Weighted clusters for the spin-1/2 ring-exchange model on the J₁–J₂–J₃ triangular lattice, J = (1, 0.8, 1), K = 0.05

Spins 1/2 sit on the infinite J₁–J₂–J₃ triangular lattice. Its 2D cell has one site (A), and A(1,0) is A shifted by (1,0) cells. Each cell's nine bonds form three symmetry classes:
class 1, J₁ = 1: A–A(1,0), A–A(0,1), A–A(1,−1) (first neighbours, making a connected net)
class 2, J₂ = 0.8: A–A(1,1), A–A(2,−1), A–A(1,−2) (second neighbours, making separate nets)
class 3, J₃ = 1: A–A(2,0), A–A(0,2), A–A(2,−2) (third neighbours, making separate nets)
H = Σ J Sᵢ·Sⱼ + K Σ R counts each bond once, with K = 0.05 and ħ = 1. Each cell has a term R on the rings A–A(0,1)–A(1,0)–A(1,−1), A–A(0,1)–A(1,1)–A(1,0) and A–A(1,−1)–A(2,−1)–A(1,0). It is the cyclic permutation of the four spins plus its inverse. Bound the ground-state energy per site, e.

Bounds are rounded outwards (lower ones down, upper ones up). Gaps and percentages come from the printed numbers.

Let c₁, c₂, c₃ be the means of ⟨S·S⟩ over each class and r that of ⟨R⟩ over the rings. Then e = 3c₁ + 2.4 c₂ + 3c₃ + 0.15 r. One bond has S·S = −3/4, 1/4 at total spin 0, 1, with levels −0.75, 0.25 in classes 1 and 3; −0.6, 0.2 in class 2. R lies between −2 and 2. Term by term, e ≥ −6 × 0.75 − 3 × 0.6 − 3 × 0.1 = −6.6000.

Any state bounds e from above. These repeat a unit along the given cell vectors, perhaps with commuting or disjoint gates on top, so that interval arithmetic can evaluate them on the infinite lattice.
optimized unit | repeated by | e ≤
eight unentangled spins | (3,−2) (1,2) | −0.45 + 10⁻⁶
one 16-site cluster | (4,−4) (2,2) | −0.5925
one 16-site cluster joined by four 4-site gates | (4,−4) (2,2) | −0.6217

For Anderson's cluster bound, spread one cell's total couplings, 3 for c₁, 2.4 for c₂, 3 for c₃ and 0.15 for r, over the matching terms in a cluster, to make an operator W. Averaged over its symmetry copies, ⟨W⟩ = e in the ground state, so e ≥ λ for its lowest eigenvalue λ. The weights can be tuned, and other terms added with weights that cancel over equivalent places, since neither changes that average. These are six of 50 clusters tried with tuned weights, each the best trade-off of bound and simplicity in its size range, except V, picked as a weaker contrast:
I, a 5-site simplex with two of its 30 neighbours: A, A(1,0), A(−1,0), A(0,−1), A(−1,1), A(1,−2), A(−1,2)
II, a 5-site simplex with four of its 30 neighbours: A, A(1,0), A(−1,0), A(0,1), A(0,−1), A(1,−1), A(−1,1), A(1,1), A(−1,−1)
III, a 5-site simplex with six of its 30 neighbours: A, A(1,0), A(−1,0), A(0,1), A(0,−1), A(1,−1), A(−1,1), A(2,−1), A(−2,1), A(1,−2), A(−1,2)
IV, a 5-site simplex with eight of its 30 neighbours: A, A(1,0), A(−1,0), A(0,1), A(0,−1), A(1,−1), A(−1,1), A(2,−2), A(−2,2), A(2,−1), A(−2,1), A(1,−2), A(−1,2)
V, A with twelve of its 18 neighbours: A, A(1,0), A(−1,0), A(0,1), A(0,−1), A(1,−1), A(−1,1), A(1,1), A(−1,−1), A(2,−1), A(−2,1), A(1,−2), A(−1,2)
VI, a tetrahedron with twelve of its 26 neighbours: A, A(1,0), A(0,1), A(1,1), A(2,−1), A(−1,2), A(−1,−1), A(2,2), A(2,0), A(1,−1), A(−1,1), A(0,2), A(−1,0), A(0,−1), A(2,1), A(1,2)

The table has certified lower bounds on e, with the number of free weights in brackets. The gap is from a row's best bound to the best trial state's energy, relative to 0.6592, that state's depth below the infinite-temperature energy 0.0375.
cluster | sites | bonds by class | equal weights | tuned weights | added pair terms | added four-site terms | gap | seconds
I | 7 | 8+5+5 | −1.6469 | −1.4667 (8) | none free | −1.3796 (18) | 115% | 0.1
II | 9 | 16+8+7 | −1.4245 | −1.1721 (10) | none free | −1.0997 (49) | 73% | 0.4
III | 11 | 20+12+11 | −1.2585 | −1.0955 (13) | −1.0875 (14) | −1.0321 (142) | 62% | 4
IV | 13 | 26+16+13 | −1.2854 | −1.0268 (19) | −1.0239 (22) | not run | 61% | 2
V | 13 | 24+18+15 | −1.1285 | −1.0391 (6) | none free | −1.0033 (52) | 58% | 5
VI | 16 | 33+21+20 | −1.1651 | −0.9734 (26) | −0.9674 (35) | not run | 52% | 33
On VI, tuned weights close 35% of the gap from −1.1651 and added pair terms 1.1%.

Number the sites of III from 1 to 11. Each row's terms share its weight evenly.
for | terms | equal weight | mean in a ground state of that W | tuned weight
c₁ | 1–2, 1–3, 1–4, 1–5 | 0.6 | 0.115 | 0.841
c₁ | 1–6, 1–7 | 0.3 | −0.398 | 0.055
c₁ | 2–4, 3–5 | 0.3 | −0.030 | 0.651
c₁ | 2–6, 3–7, 4–7, 5–6 | 0.6 | −0.143 | 0.83
c₁ | 2–8, 3–9, 4–11, 5–10 | 0.6 | 0.029 | 0.507
c₁ | 6–8, 6–10, 7–9, 7–11 | 0.6 | 0.111 | 0.116
c₂ | 1–8, 1–9, 1–10, 1–11 | 0.8 | −0.166 | 0.51
c₂ | 2–5, 3–4 | 0.4 | −0.135 | 0.807
c₂ | 2–7, 3–6, 4–6, 5–7 | 0.8 | −0.178 | 0.988
c₂ | 8–10, 9–11 | 0.4 | −0.139 | 0.095
c₃ | 2–3, 4–5 | 6/11 | 0.199 | 0.964
c₃ | 2–10, 3–11, 4–9, 5–8 | 12/11 | −0.345 | 0.987
c₃ | 2–11, 3–10, 4–8, 5–9 | 12/11 | −0.484 | 0.884
c₃ | 6–7 | 3/11 | 0.181 | 0.165
r | 1–4–2–6, 3–5–6–1, 3–7–1–5, 7–1–2–4 | 0.06 | −0.390 | 0.057
r | 3–7–4–1, 5–1–2–6 | 0.03 | −0.615 | −0.03
r | 1–6–8–2, 5–1–6–10, 7–11–4–1, 9–3–1–7 | 0.06 | −0.409 | 0.123
Equal weights let c₃ be −0.484 on 2–11 but 0.199 on the equivalent 2–3. Tuning gives these two terms the weights 0.22 and 0.48, and both means become −0.190 in a mixture of the tuned W's lowest states. For total Sᶻ = 1/2, 3/2, 5/2, 7/2, 9/2, W's lowest levels are −1.0956, −1.0956, −0.8764, −0.3739, 0.8189, and no other sector goes below the least of them. With these rounded weights, interval Cholesky factorization proves W ≥ −1.0957, so e ≥ −1.0957. The table's −1.0955 comes from a separate certificate, with the weights tuned to seven decimals.

That optimum still tells apart operators that the lattice makes equivalent. Added terms equalize the set below.
added terms | mean beforehand | weight
S·S on 2–9, 3–8, 4–10, 5–11 | 0.152 | 0.272
S·S on 6–9, 6–11, 7–8, 7–10 | 0.090 | −0.272
The 17 earlier weights are now 0.815, −0.01, 0.685, 0.818, 0.517, 0.175, 0.454, 0.801, 0.951, 0.194, 0.94, 0.978, 0.923, 0.159, 0.044, −0.035, 0.141. With this rounding, W ≥ −1.0879, so e ≥ −1.0879, a gain of 0.0078. The table's −1.0875 comes from a separate certificate, with the weights tuned to seven decimals.

The best lower bound is the table's entry for VI with added pair terms, whose certificate isn't printed. So −0.9674 ≤ e ≤ −0.6217, which is 0.1717 to 0.5174 below the unentangled state's −0.45.
uncertified mean | optimum of cluster VI | best trial state | difference × coefficient in e
c₁ | −0.0297 | −0.0343 | −0.0138
c₂ | −0.1061 | −0.0759 | 0.0725
c₃ | −0.1950 | −0.1103 | 0.2541
r | −0.2572 | −0.0387 | 0.0328
The last column adds up to 0.3456, which differs from cluster VI's gap of 0.3457 owing to rounding.

Retuning cluster IV, without added terms, at other values of K gives these bounds, beside its uncertified means:
K | e ≥ | c₁ | c₂ | c₃ | r
−0.55 | −1.9950 | 0.10 | −0.08 | −0.18 | 0.95
−0.35 | −1.4934 | 0.06 | −0.13 | −0.21 | 0.71
−0.15 | −1.1480 | 0.02 | −0.15 | −0.22 | 0.43
0.25 | −1.4458 | −0.09 | −0.06 | −0.12 | −0.87
0.45 | −1.9835 | −0.10 | −0.06 | −0.11 | −0.91
0.85 | −3.0927 | −0.10 | −0.06 | −0.09 | −0.93
Used as a trial state at another K, the original ground state has energy e + (3r)(K − 0.05), which can't be below that row's bound. Since e ≤ −0.6217, K = 0.85 gives r ≥ (−3.0927 + 0.6217)/2.4 ≥ −1.030 and K = −0.35 gives r ≤ (−1.4934 + 0.6217)/(−1.2) ≤ 0.727.